A gap by homotopy, when a simple bound is too crude: one C–C π bond and one C–O π bond of acrylamide

Acrylamide (C₃H₅NO, SMILES C=CC(N)=O, with its heavy atoms numbered from the left). Bond lengths in Å: C1–C2 1.32; C3–O 1.21. We keep 4 electrons in 4 delocalized RHF/6-31G* orbitals, named by their main parts, and freeze the other 34. Filled in the mean field: 1 = p(C2) + p(C3) + p(O), 2 = p(C1) + p(C2) − p(O). Empty: 3 = p(C1) − p(C2) − p(C3) + p(O), 4 = p(C1) − p(C2) + p(C3) − p(O).
H = Σ h_pq E_pq + ½ Σ (pq|rs) (E_pq E_rs − δ_qr E_ps), where E_pq = a†_p↑ a_q↑ + a†_p↓ a_q↓. It is defined by these rounded integrals, in millihartree, with h_pq = h_qp and (pq|rs) = (qp|rs) = (rs|pq). Any others are small, and are set to zero.
h11 = −1541, h22 = −1300, h33 = −1043, h44 = −952, h12 = 68, h13 = −12, h14 = 41, h23 = 78, h24 = −6, h34 = 56
(11|11) = 508, (11|22) = 303, (11|33) = 321, (11|44) = 385, (22|22) = 397, (22|33) = 363, (22|44) = 341, (33|33) = 375, (33|44) = 364, (44|44) = 420
(12|12) = 88, (13|13) = 60, (14|14) = 69, (23|23) = 84, (24|24) = 61, (34|34) = 126
(11|12) = −111, (11|13) = 37, (11|14) = −40, (11|23) = −62, (11|24) = 27, (11|34) = −101, (22|12) = 43, (22|13) = 2, (22|14) = −19, (22|23) = 7, (22|24) = −20, (22|34) = 71, (33|12) = 24, (33|13) = −7, (33|14) = 11, (33|23) = 19, (33|24) = −2, (33|34) = 31, (44|12) = −10, (44|13) = −34, (44|14) = 21, (44|23) = −36, (44|24) = −29, (44|34) = −38
(12|13) = −38, (12|14) = 28, (12|23) = 29, (12|24) = −36, (12|34) = 80, (13|14) = −46, (13|23) = 15, (13|24) = 46, (13|34) = 4, (14|23) = 30, (14|24) = −8, (14|34) = −16, (23|24) = 42, (23|34) = 41, (24|34) = −17

The aim is a proved window on the lowest singlet level, starting from an operator below H whose levels can be written down. The exact low levels and their states were computed first, by diagonalization. No proof relies on them, but they were used to pose the problem, and help to choose where to start, which bounds to try or keep and when to stop. A ket such as |2ud0⟩ is the normalized, spin-adapted configuration with those occupations n1, n2, …, where u and d are single electrons that raise and lower the running spin by ½ (Condon–Shortley phases, creators in orbital order). Numbers are shown rounded, so 0.00 need not be exactly zero, and bounds are rounded outwards. Any number whose inputs aren't all shown comes from unrounded values, and a list of the lowest or largest may stop within a tie.

Setting up
E₁ ≤ E₂ ≤ … are the levels of H on the 20 singlet configurations of 4 electrons.
Measure energies from ⟨2200|H|2200⟩ = 2h11 + 2h22 + (11|11) + (22|22) + 4(11|22) − 2(12|12) = −2·1541 − 2·1300 + 508 + 397 + 4·303 − 2·88 = −3741. The mean field of |2200⟩, F_pq = h_pq + Σ_r n_r [(pq|rr) − ½(pr|rq)], has F11 = −515, F22 = −385, F33 = 181 and F44 = 370, with the rest at most 1 in size.
The lowest diagonal energies:
  |2200⟩ at 0
  ⟨2ud0|H|2ud0⟩ = F33 − F22 − (22|33) + 2(23|23) = 181 + 385 − 363 + 2·84 = 371
  ⟨u2d0|H|u2d0⟩ = F33 − F11 − (11|33) + 2(13|13) = 181 + 515 − 321 + 2·60 = 495
  |2u0d⟩ at 536, |2020⟩ at 620

A trial state for E₁
Let ψ be the normalized lowest state in a trial space of selected configurations, with the mean μ (an upper bound), the residual r = (H − μ)ψ and the variance σ² = |r|². Select |2200⟩. Then μ = 0.0 and σ² = 34000. Adding a configuration f, with residual r and Δ = H_ff − μ, should lower μ by the second-order gain √(Δ²/4 + r²) − Δ/2 ≈ r²/Δ. Each addition cancels its share of σ², but brings new residuals.
Candidates to add:
  |2020⟩: r = 84, Δ = 620, gain 11, share 21%
  |20ud⟩: r = 59, Δ = 945, gain 3.7, share 10%
  |2002⟩: r = 61, Δ = 1085, gain 3.4, share 11%
  |udud⟩: r = −76, Δ = 1059, gain 5.4, share 17%
  |0220⟩: r = 60, Δ = 1111, gain 3.2, share 11%
  |02ud⟩: r = −65, Δ = 1296, gain 3.3, share 12%
  |0202⟩: r = 69, Δ = 1296, gain 3.7, share 14%
Add all but |0220⟩ and |02ud⟩, the best five of these for μ. Then μ = −32.29 and σ² = 9350. Choosing by share gives μ = −28.7, σ² = 12700. If the first level is E and the second is at least β > μ, then ⟨(H − E)(H − β)⟩ ≥ 0 gives Temple's bound E ≥ μ − σ²/(β − μ), whose last term is the loss.

Dropping every square
For any occupations ν, put ρ_pp = n_p − ν_p and, for p < q, ρ_pq = E_pq + E_qp. With a and b running over these pairs, H = c + Σ u_a ρ_a + W, where W = ½ Σ (a|b) ρ_a ρ_b and u_pq = h_pq + Σ_r [ν_r (pq|rr) − ½(pr|rq)]. Any part of W with a positive definite matrix is a sum of squares and can be dropped, as in Onsager's argument.
Take ν from |2200⟩, so that u_pq = F_pq + ½ Σ_r (ν_r − 1)(pr|rq):
  u11 = −515 + ½(508 + 88 − 60 − 69) = −281.5
  u22 = −385 + ½(88 + 397 − 84 − 61) = −215
  u33 = 181 + ½(60 + 84 − 375 − 126) = 2.5
  u44 = 370 + ½(69 + 61 − 126 − 420) = 162
  u12 = 0 + ½(−111 + 43 − 15 + 8) = −37.5
  u13 = 0 + ½(37 + 29 + 7 + 16) = 44.5
  u14 = −1 + ½(−40 − 36 − 4 − 21) = −51.5
  u23 = −17.5, u24 = −2, u34 = 1.5
There W has the mean ½ Σ (pq|pq)⟨ρ_pq²⟩ = 60 + 69 + 84 + 61 = 274, so c = −274. The rounded matrix (a|b) is positive definite, by an exact check, once 0.5 is added to each (pq|pq) with p < q. As ρ_pq² ≤ 4, this shows that W ≥ −½·0.5·4·6 = −6. That leaves the one-electron operator 713 + Σ u_pq E_pq. Rotating the orbitals to diagonalize u turns its diagonal into −307.2, −204.2, 11.4 and 168.0. The lowest fillings in this sector:
  2200, one singlet: 713 − 2·307.2 − 2·204.2 = −309.8
  2110, one singlet: −309.8 + 204.2 + 11.4 = −94.2
  1210, one singlet: −309.8 + 307.2 + 11.4 = 8.8
  2101, one singlet: −309.8 + 204.2 + 168.0 = 62.4
  2020, one singlet: −309.8 + 2·204.2 + 2·11.4 = 121.4
  1201, one singlet: −309.8 + 307.2 + 168.0 = 165.4
  1120, one singlet: −309.8 + 307.2 + 204.2 + 2·11.4 = 224.4
So E₁ ≥ −310, E₂ ≥ −95, E₅ ≥ 121 and E₆ ≥ 165. With β = −95, which isn't above μ, there's no bound yet.

Putting the squares back gradually
Call that one-electron operator B. As V = H − B ≥ 0, every level of H(s) = B + sV rises with s. So start from a level of B that is high enough, and raise s, so that the level below rises towards it. A lower bound on that level there holds for all larger s, which leaves one level fewer to follow (Goerisch's and Plum's homotopy).
The eigenvalues θ₁ ≤ θ₂ ≤ … of H in a trial space of selected configurations (Ritz values) bound the levels from above. Their unit vectors φ_k, with the largest coefficient positive, have residuals r_k = (H − θ_k)φ_k outside that space. Lehmann's bound is Temple's for m states at once. If level m + 1 is at least β > θ_m, then levels 1 to m are at least the eigenvalues, in order, of the matrix L_kl = θ_k δ_kl − r_k·r_l/√((β − θ_k)(β − θ_l)). For every s, select the 19 configurations with at most three electrons moved from |2200⟩. Each bound is L's top eigenvalue. At each stage, scan all the remaining s up to 1, in steps of 0.02, and take the one with the highest bound plus 15s, which favours long steps. The rows show that s, up to two others near it and the one nearest the estimate. The homotopy was run from each of B's levels 3 to 8, in each of two trial spaces. The run below was picked, among those of at most four stages that raise s at least twice, for a wide gap at a low cost. A run with more stages reached β = 191 (computed).
At s = 0, θ₅ = 122 belongs to 0.85|2020⟩ + 0.44|ud20⟩ + …, in which ⟨V⟩ = 558. So it should reach β = 165 near s = 43/558 = 0.08. From the scan:
  s = 0.02: θ₅ = 132.6, L55 = 132.6 − 70.4/32.4 = 130.4, level 5 ≥ 130
  s = 0.06: θ₅ = 154.1, L55 = 154.14 − 22.6/10.9 = 152.1, level 5 ≥ 152
  s = 0.08: θ₅ = 164.7, L55 = 164.6656 − 8.19/0.3344 = 140.2, level 5 ≥ 140
  s = 0.1: θ₅ = 175.0, too far
Take s = 0.06, so E₅ ≥ 152.
At s = 0.06, θ₄ = 95 belongs to 0.92|2u0d⟩ − 0.31|u20d⟩ + …, in which ⟨V⟩ = 520. So it should reach β = 152 near s = 0.06 + 57/520 = 0.17. From the scan:
  s = 0.14: θ₄ = 134.8, L44 = 134.8 − 10.4/17.2 = 134.2, level 4 ≥ 134
  s = 0.16: θ₄ = 144.5, L44 = 144.48 − 11.1/7.52 = 143.0, the other entries lift the top eigenvalue to 143.0, level 4 ≥ 143
  s = 0.18: θ₄ = 154.0, too far
  s = 0.2: θ₄ = 163.4, too far
Take s = 0.16, so E₄ ≥ 143.
At s = 0.16, θ₃ = 87 belongs to 0.93|u2d0⟩ + 0.26|2ud0⟩ + …, in which ⟨V⟩ = 460. So it should reach β = 143 near s = 0.16 + 56/460 = 0.28. From the scan:
  s = 0.2: θ₃ = 105.3, L33 = 105.27 − 1.76/37.7 = 105.2, level 3 ≥ 105
  s = 0.28: θ₃ = 139.7, L33 = 139.7 − 0.0220/3.30 = 139.7, level 3 ≥ 139
  s = 0.32: θ₃ = 156.1, too far
Take s = 0.28, so E₃ ≥ 139.
At s = 0.28, θ₂ = 46 belongs to 0.96|2ud0⟩ − 0.22|u2d0⟩ + …, in which ⟨V⟩ = 462. So it should reach β = 139 near s = 0.28 + 93/462 = 0.48. From the scan:
  s = 0.4: θ₂ = 99.6, L22 = 99.6 − 1.43/39.4 = 99.6, level 2 ≥ 99
  s = 0.48: θ₂ = 134.0, L22 = 133.965 − 13.1/5.035 = 131.4, level 2 ≥ 131
  s = 0.52: θ₂ = 150.7, too far
Take s = 0.48, so E₂ ≥ 131.

Closing the window on E₁
With β = 131, E₁ ≥ −32.29 − 9350/163 = −90. From here, aim for a window of at most 10 on E₁.

Improving the trial state for E₁
The largest |r| are 64 on |02ud⟩, 50 on |0220⟩ and 33 on |uudd⟩. This step's goal is to bring the window on E₁ below 9.2. Of the cuts on |r| that were tried (50 and 30), take the highest that meets the goal. Add all above 30, which takes the trial space from six to 10 configurations. Then μ = −40.5 and σ² = 1450. So E₁ ≥ −40.545 − 1452/171.5 = −49.1.

Result
So E₁ lies in [−49.1, −40.5], a window of 8.6. Diagonalization gives E₁ = −42.83 and E₂ = 333 (computed).

A second case: 5 electrons in a doublet, with the same Hamiltonian

The aim is a proved window on the lowest doublet level, starting from an operator below H whose levels can be written down. Again the exact levels and states were used to pose the problem, and help to choose where to start, which bounds to try or keep and when to stop.

Setting up
E₁ ≤ E₂ ≤ … are the levels of H on the 20 doublet configurations of 5 electrons.
Measure energies from ⟨22u0|H|22u0⟩ = 2h11 + 2h22 + h33 + (11|11) + (22|22) + 4(11|22) + 2(11|33) + 2(22|33) − 2(12|12) − (13|13) − (23|23) = −2·1541 − 2·1300 − 1043 + 508 + 397 + 4·303 + 2·321 + 2·363 − 2·88 − 60 − 84 = −3560. The mean field of |22u0⟩ has F11 = −224, F22 = −64, F33 = 368.5, F44 = 671, F12 = 16.5, F14 = 8, F23 = 8.5, F24 = −22.5 and F34 = 15.5, with the rest at most 3.5 in size.
The lowest diagonal energies:
  |22u0⟩ at 0
  ⟨220u|H|220u⟩ = F44 − F33 + ½(33|33) − (33|44) + ½(34|34) = 671 − 368.5 + ½·375 − 364 + ½·126 = 189
  ⟨2u20|H|2u20⟩ = F33 − F22 + ½(33|33) − (22|33) + ½(23|23) = 368.5 + 64 + ½·375 − 363 + ½·84 = 299
  |u220⟩ at 489, |2udu⟩ at 550.5

A trial state for E₁
Select |22u0⟩. Then μ = 0.0 and σ² = 20400.
Candidates to add:
  |2u20⟩: r = −18, Δ = 299, gain 1.1, share 2%
  |2udu⟩: r = 59, Δ = 550.5, gain 6.3, share 17%
  |202u⟩: r = −42, Δ = 790, gain 2.2, share 9%
  |20u2⟩: r = 61, Δ = 1045, gain 3.5, share 18%
  |ud2u⟩: r = 54, Δ = 934, gain 3.1, share 14%
  |022u⟩: r = 46, Δ = 1201, gain 1.8, share 10%
  |02u2⟩: r = 69, Δ = 1316, gain 3.6, share 23%
Add all but |2u20⟩ and |022u⟩, the best five of these for μ. Then μ = −18.67 and σ² = 3270. Choosing by share gives μ = −17.3, σ² = 3830.

Dropping every square
Take ν from |22u0⟩, so that u_pq = F_pq + ½ Σ_r (ν_r − 1)(pr|rq):
  u11 = −224 + ½(508 + 88 − 69) = 39.5
  u22 = −64 + ½(88 + 397 − 61) = 148
  u33 = 368.5 + ½(60 + 84 − 126) = 377.5
  u44 = 671 + ½(69 + 61 − 420) = 526
  u12 = 16.5 + ½(−111 + 43 + 8) = −13.5
  u13 = −3.5 + ½(37 + 29 + 16) = 37.5
  u14 = 8 + ½(−40 − 36 − 21) = −40.5
  u23 = 1.5, u24 = −4, u34 = 32.5
There W has the mean ½ Σ (pq|pq)⟨ρ_pq²⟩ = ½·60 + 69 + ½·84 + 61 + ½·126 = 265, so c = −265. The rounded matrix (a|b) is positive definite, by an exact check, once 0.5 is added to each (pq|pq) with p < q. As ρ_pq² ≤ 4, this shows that W ≥ −½·0.5·4·6 = −6. That leaves the one-electron operator −1023.5 + Σ u_pq E_pq. Rotating the orbitals to diagonalize u turns its diagonal into 29.9, 149.6, 376.6 and 534.9. The lowest fillings in this sector:
  2210, one doublet: −1023.5 + 2·29.86 + 2·149.6 + 376.6 = −288.0
  2201, one doublet: −287.96 − 376.6 + 534.94 = −129.6
  2120, one doublet: −288.0 − 149.6 + 376.6 = −61.0
  1220, one doublet: −287.96 − 29.86 + 376.6 = 58.8
  2111, two doublets: −287.96 − 149.6 + 534.94 = 97.4
  1211, two doublets: −287.96 − 29.86 + 534.9 = 217.1
So E₁ ≥ −288, E₂ ≥ −130, E₄ ≥ 58 and E₅ ≥ 97. With β = −130, which isn't above μ, there's no bound yet.

Putting the squares back gradually
For every s, select the 18 configurations with at most two electrons moved from |22u0⟩. The homotopy was run from each of B's levels 3 to 8. The run below was picked, among those of at most four stages that raise s at least twice, for a wide gap at a low cost. A run with more stages reached β = 57 (computed).
At s = 0, θ₄ = 59 belongs to 0.95|u220⟩ − 0.21|u2ud⟩ + …, in which ⟨V⟩ = 376. So it should reach β = 97 near s = 38/376 = 0.10. From the scan:
  s = 0.02: θ₄ = 66.1, L44 = 66.1 − 2.16/30.9 = 66.0, level 4 ≥ 66
  s = 0.08: θ₄ = 86.6, L44 = 86.6 − 35.5/10.4 = 83.2, level 4 ≥ 83
  s = 0.1: θ₄ = 93.1, L44 = 93.07 − 55.5/3.93 = 78.9, level 4 ≥ 78
  s = 0.12: θ₄ = 99.4, too far
Take s = 0.08, so E₄ ≥ 83.
At s = 0.08, θ₃ = −29 belongs to 0.96|2u20⟩ − 0.19|2uud⟩ + …, in which ⟨V⟩ = 389. So it should reach β = 83 near s = 0.08 + 112/389 = 0.37. From the scan:
  s = 0.3: θ₃ = 49.8, L33 = 49.8 − 300/33.2 = 40.8, level 3 ≥ 40
  s = 0.32: θ₃ = 56.4, L33 = 56.4 − 353/26.6 = 43.1, level 3 ≥ 43
  s = 0.36: θ₃ = 69.2, L33 = 69.15 − 469/13.85 = 35.3, level 3 ≥ 35
Take s = 0.32, so E₃ ≥ 43.
At s = 0.32, θ₂ = −30 belongs to 0.97|220u⟩ + 0.18|2u20⟩ + …, in which ⟨V⟩ = 284. So it should reach β = 43 near s = 0.32 + 73/284 = 0.58. From the scan:
  s = 0.52: θ₂ = 24.8, L22 = 24.8 − 23.8/18.2 = 23.5, level 2 ≥ 23
  s = 0.56: θ₂ = 35.3, L22 = 35.29 − 23.4/7.71 = 32.25, level 2 ≥ 32
  s = 0.58: θ₂ = 40.5, L22 = 40.48 − 23.3/2.52 = 31.2, level 2 ≥ 31
Take s = 0.56, so E₂ ≥ 32.

Closing the window on E₁
With β = 32, E₁ ≥ −18.67 − 3270/50.7 = −84. From here, aim for a window of at most 5 on E₁.

Improving the trial state for E₁
The largest |r| are 41 on |022u⟩, 23 on |2u20⟩ and 19 on |u202⟩. Totals above each cut:
  above 30: one configuration, gain 1.4, share 52%
  above 20: two configurations, gain 3.0, share 68%
  above 10: six configurations, gain 4.5, share 97%
  above 3: 11 configurations, gain 4.7, share 99.7%
This step's goal is to bring the window on E₁ below 4.6. Of the cuts on |r| that were tried (30, 20 and 10), take the highest that meets the goal. Add all above 10, and then any whose new residuals are above it, which takes the trial space from six to 14 configurations. Then μ = −23.79 and σ² = 140. So E₁ ≥ −23.79 − 140.2/55.8 = −26.31.

Result
So E₁ lies in [−26.31, −23.79], a window of 2.52. Diagonalization gives E₁ = −23.995 and E₂ = 143 (computed).